A rational local energy for an oscillator with a non-polynomial term in two dimensions

(a) A particle in two dimensions has H = −∇² + V with V = 2r² − 10/(1 + r²) (ħ²/2m = 1). E₀ is its lowest energy. Bound E₀ by Barta's inequality, with a polynomial factor in the positive function, and by a trial state.
(b) E₀ is its lowest energy with angular momentum ℓ = 1. The rest is as in (a).
(c) E₀ is its lowest energy with angular momentum ℓ = 2. The rest is as in (a).

Bounds are rounded outwards (lower ones down, upper ones up). Gaps and percentages come from the rounded numbers as printed.

(a) The ground state has no node, so work among radial states. Here ∇²ψ = ψ″ + ψ′/r, with weight r. Put y = 1/(1 + r²) ∈ (0, 1], so that y′ = −2ry², r² = 1/y − 1 and V = 2/y − 2 − 10y.

If ψ > 0 and U = Hψ/ψ, the energy of any gψ is ∫ψ²(g′² + Ug²) with the same weight, so E₀ ≥ inf U.

Take ψ = φ = y^(3/2). Then
  ψ′/φ = −3ry
  ∇²ψ/φ = 9y − 15y²
  U = 2/y − 2 − 19y + 15y²
  y(U + 31/6) = 2 + 19y/6 − 19y² + 15y³ = (y − 3/4)²(7/2 + 15y) + (1/32 − y/48) ≥ 0
so E₀ ≥ −31/6 > −5.17.

Take ψ = (1 − 2y/5)φ with φ = y². Then
  ψ′/φ = r(12y²/5 − 4y)
  ∇²ψ/φ = 16y − 192y²/5 + 96y³/5
  U = (2/y − 14/5 − 126y/5 + 212y²/5 − 96y³/5)/(1 − 2y/5)
  y(5 − 2y)(U + 119/25) = 10 + 49y/5 − 3388y²/25 + 212y³ − 96y⁴ = (y − 7/10)²[(1 − y)(92/5 + 96y) + 44/25] + 76/625 ≥ 0
so E₀ ≥ −119/25 = −4.76.

Upper bound, from the last function. Averaging over the normalized φ², ⟨yⁿ⁺¹⟩/⟨yⁿ⟩ = (n + 3)/(n + 4), so ⟨1/y⟩ = 3/2, ⟨y⟩ = 3/4, ⟨y²⟩ = 3/5, ⟨y³⟩ = 1/2 and ⟨y⁴⟩ = 3/7. Then
  norm = ⟨1 − 4y/5 + 4y²/25⟩ = 1 − 3/5 + 12/125 = 62/125
  kinetic = ⟨16y − 176y²/5 + 624y³/25 − 144y⁴/25⟩ = 12 − 528/25 + 312/25 − 432/175 = 156/175
  potential = ⟨2/y − 18/5 − 202y/25 + 192y²/25 − 8y³/5⟩ = 3 − 18/5 − 303/50 + 576/125 − 4/5 = −713/250
and E₀ ≤ (156/175 − 713/250)/(62/125) = −3431/868 < −3.95.

So −4.76 ≤ E₀ ≤ −3.95, a gap of 14% of the zero-point energy (5.69). Numerically (uncertified) E₀ ≈ −4.308. On the same scale the lower bounds −5.17 and −4.76 miss it by 15% and 7.9%, and the upper by 6.3%.

(b) Writing ψ = re^(iθ)f(r) makes f a radial function in 4 dimensions, with ∇²f = f″ + 3f′/r and weight r³.

If f > 0 and U = Hf/f, the energy of any gf is ∫f²(g′² + Ug²) with the same weight, so E₀ ≥ inf U.

Take f = φ = y². Then
  f′/φ = −4ry
  ∇²f/φ = 8y − 24y²
  U = 2/y − 2 − 18y + 24y²
  y(U + 7/6) = 2 − 5y/6 − 18y² + 24y³ = 24y(y − 1/2)² + 6(y − 41/72)² + 47/864 ≥ 0
so E₀ ≥ −7/6 > −1.17.

Take f = (1 − y/2)φ with φ = y^(9/4). Then
  f′/φ = r(13y²/4 − 9y/2)
  ∇²f/φ = 45y/4 − 351y²/8 + 221y³/8
  U = (2/y − 3 − 81y/4 + 391y²/8 − 221y³/8)/(1 − y/2)
  y(2 − y)(U + 1/2) = 4 − 5y − 41y² + 391y³/4 − 221y⁴/4 = (y − 1/2)²[(1 − y)(51/4 + 221y/4) + 1] + (25/16)(y − 3/5)² ≥ 0
so E₀ ≥ −1/2 = −0.5.

Take f = (1 − 5y/4 + y²/2)φ with φ = y^(21/8). It is positive, as 1 − 5y/4 + y²/2 = (1/2)(y − 5/4)² + 7/32. Then
  f′/φ = r(−21y/4 + 145y²/16 − 37y³/8)
  ∇²f/φ = 273y/16 − 5481y²/64 + 7511y³/64 − 1665y⁴/32
  U = (2/y − 9/2 − 377y/16 + 6217y²/64 − 7831y³/64 + 1665y⁴/32)/(1 − 5y/4 + y²/2)
  y(4 − 5y + 2y²)(U + 1/8) = 8 − 35y/2 − 759y²/8 + 6221y³/16 − 7831y⁴/16 + 1665y⁵/8 = (y − 1/2)²[(1665/8)y(y − 4/5)² + (827/16)(y − 3/4)² + (809/1024 − y/5)] + (1083/1024)(y − 27/38)² ≥ 0
so E₀ ≥ −1/8 > −0.13.

Upper bound. The mean energy of any trial state is at least E₀. The state f = y^a has ⟨yⁿ⁺¹⟩/⟨yⁿ⟩ = (2a + n − 2)/(2a + n), and kinetic energy 8a(a − 1)/(2a + 1). So ⟨H⟩ = 8a(a − 1)/(2a + 1) + 2(2a − 1)/(2a − 3) − 2 − 10(a − 1)/a, which has a minimum near a = 2.49, and a = 5/2 gives E₀ ≤ 5 + 4 − 2 − 6 = 1.

A more flexible state does better. Take f = (1 − 2y/3)φ with φ = y³, so that f′/φ = r(16y²/3 − 6y). Averaging over the normalized φ², ⟨yⁿ⁺¹⟩/⟨yⁿ⟩ = (n + 4)/(n + 6), so ⟨1/y⟩ = 5/3, ⟨y⟩ = 2/3, ⟨y²⟩ = 10/21, ⟨y³⟩ = 5/14 and ⟨y⁴⟩ = 5/18. Then
  norm = ⟨1 − 4y/3 + 4y²/9⟩ = 1 − 8/9 + 40/189 = 61/189
  kinetic = ⟨36y − 100y² + 832y³/9 − 256y⁴/9⟩ = 24 − 1000/21 + 2080/63 − 640/81 = 848/567
  potential = ⟨2/y − 14/3 − 58y/9 + 112y²/9 − 40y³/9⟩ = 10/3 − 14/3 − 116/27 + 160/27 − 100/63 = −244/189
and E₀ ≤ (848/567 − 244/189)/(61/189) = 116/183 < 0.64.

So −0.13 ≤ E₀ ≤ 0.64, a gap of 7.4% of the height above the bottom of the well (10.4). Numerically (uncertified) E₀ ≈ 0.424. On the same scale the lower bounds −1.17, −0.50 and −0.13 miss it by 15%, 8.9% and 5.3%, and the upper bounds 1.00 and 0.64 by 5.5% and 2.1%.

(c) Writing ψ = r²e^(2iθ)f(r) makes f a radial function in 6 dimensions, with ∇²f = f″ + 5f′/r and weight r⁵.

Take f = φ = y². Then
  f′/φ = −4ry
  ∇²f/φ = −24y²
  U = 2/y − 2 − 10y + 24y²
  y(U − 11/4) = 2 − 19y/4 − 10y² + 24y³ = 24y(y − 5/12)² + 10(y − 107/240)² + 71/5760 ≥ 0
so E₀ ≥ 11/4 = 2.75.

Take f = (1 − 17y/10 + 9y²/10)φ with φ = y³. It is positive, as 1 − 17y/10 + 9y²/10 = (9/10)(y − 17/18)² + 71/360. Then
  f′/φ = r(−6y + 68y²/5 − 9y³)
  ∇²f/φ = 12y − 512y²/5 + 190y³ − 108y⁴
  U = (2/y − 27/5 − 84y/5 + 588y²/5 − 199y³ + 108y⁴)/(1 − 17y/10 + 9y²/10)
  y(10 − 17y + 9y²)(U − 29/8) = 20 − 361y/4 − 851y²/8 + 9147y³/8 − 1990y⁴ + 1080y⁵ = (y − 3/8)²[1080y(y − 2/3)² + 260(y − 747/1040)² + 17891/4160] + (y − 179/256)² + 2839/65536 ≥ 0
so E₀ ≥ 29/8 > 3.62.

Upper bound, from the last function. Averaging over the normalized φ², ⟨yⁿ⁺¹⟩/⟨yⁿ⟩ = (n + 3)/(n + 6), so ⟨1/y⟩ = 5/2, ⟨y⟩ = 1/2, ⟨y²⟩ = 2/7, ⟨y³⟩ = 5/28, ⟨y⁴⟩ = 5/42, ⟨y⁵⟩ = 1/12 and ⟨y⁶⟩ = 2/33. Then
  norm = ⟨1 − 17y/5 + 469y²/100 − 153y³/50 + 81y⁴/100⟩ = 1 − 17/10 + 67/50 − 153/280 + 27/280 = 19/100
  kinetic = ⟨36y − 996y²/5 + 11404y³/25 − 13444y⁴/25 + 1629y⁵/5 − 81y⁶⟩ = 18 − 1992/35 + 2851/35 − 6722/105 + 543/20 − 54/11 = 3533/4620
  potential = ⟨2/y − 44/5 + 309y/50 + 37y²/2 − 979y³/25 + 1449y⁴/50 − 81y⁵/10⟩ = 5 − 44/5 + 309/100 + 37/7 − 979/140 + 69/20 − 27/40 = 501/1400
and E₀ ≤ (3533/4620 + 501/1400)/(19/100) = 7409/1254 < 5.91.

So 3.62 ≤ E₀ ≤ 5.91, a gap of 16% of the height above the bottom of the well (14.5). Numerically (uncertified) E₀ ≈ 4.492. On the same scale the lower bounds 2.75 and 3.62 miss it by 12% and 6.0%, and the upper by 9.8%.